Nucleation of superconductivity in a film in a stepped magnetic field

The linearized Ginzburg–Landau operator H = −∂²/∂x² + (−i∂/∂y − A(x))² acts in the continuum strip, with ∂ψ/∂x = 0 at x = 0 and ψ = 0 at x = 2. The field B = A′ is 0.5 for 0 < x < 1.5 and 0 for 1.5 < x < 2, and A(0) = 0. Enclose E, the bottom of the spectrum.

Bounds are rounded outwards (lower ones down, upper ones up), and the least values of G and the parabolas' minima are rounded down. Gaps come from the printed numbers.

Here A = ½x and 0.75 in turn. For ψ = e^(iky)f(x), the potential for f is (A − k)², with lowest level E(k).

From above, take f = 6 − x − x² on 0 < x < 2.
x | ∫f² | ∫f′² | ∫Af² | ∫A²f²
0 to 1.5 | 1287/40 | 21/2 | 11529/1280 | 66501/17920
1.5 to 2 | 107/120 | 61/6 | 107/160 | 321/640
The best k is ⟨A⟩ ≈ 0.2926, with energy 0.6250 + 0.1274 − 0.0856, so E ≤ 0.667.

At k = 0.3, for any continuous F, expanding ∫(f′ + Ff)² ≥ 0 bounds E(k) by the least of G = F′ − F² + (A − 0.3)².
x | F | G | least
0 to 0.25 | 0.24x | 0.33 − 0.3x + 0.1924x² | 0.267
0.25 to 0.5 | −0.01 + 0.28x | 0.3699 − 0.2944x + 0.1716x² | 0.265
0.5 to 0.75 | −0.03 + 0.32x | 0.4091 − 0.2808x + 0.1476x² | 0.281
0.75 to 1 | −0.03 + 0.32x | 0.4091 − 0.2808x + 0.1476x² | 0.275
1 to 1.25 | −0.03 + 0.32x | 0.4091 − 0.2808x + 0.1476x² | 0.275
1.25 to 1.5 | −0.03 + 0.32x | 0.4091 − 0.2808x + 0.1476x² | 0.288
1.5 to 1.75 | −0.09 + 0.36x | 0.5544 + 0.0648x − 0.1296x² | 0.270
1.75 to 2 | −0.37 + 0.52x | 0.5856 + 0.3848x − 0.2704x² | 0.273
The boundary term has the right sign, as F(0) = 0 ≥ 0, so E(0.3) ≥ 0.265, against an uncertified estimate of 0.657.

A ranges from 0 to 0.75, and beyond those k the potential only rises. In between, E(k) − k² is a minimum of functions linear in k, so it's concave and lies above its chords. Fine step potentials bound E(k) at each node:
k | E(k) ≥ | parabola below E back to the last node (rounded) | its minimum
0 | 0.740 | – | –
0.3 | 0.657 | k² − 0.5767k + 0.7400 | 0.656 at 0.29
0.75 | 0.858 | k² − 0.60333k + 0.74800 | 0.656 at 0.30
The weakest stretch, 0 to 0.3, gives E ≥ 0.656.

Finite elements at k = 0.294 give E ≤ 0.657296. Adding nodes where the bound is weakest, with each E(k) bounded to five places:
nodes | weakest k | lower | gap/max abs(B) | seconds
2 | 0.30 | 0.6530 | 0.0086 | 0.04
4 | 0.29 | 0.657269 | 5.4e-5 | 0.06
With 4 nodes, the parabolas stay above the unrounded upper bound outside [0.24, 0.3], so any minimizing k lies there.

At k = 0.294, ⟨x⟩ ≈ 0.59, ⟨(A − k)²⟩ ≈ 0.0402 and E″ ≈ 1.9, and the regions hold 0.9762 and 0.0238 of the state (uncertified).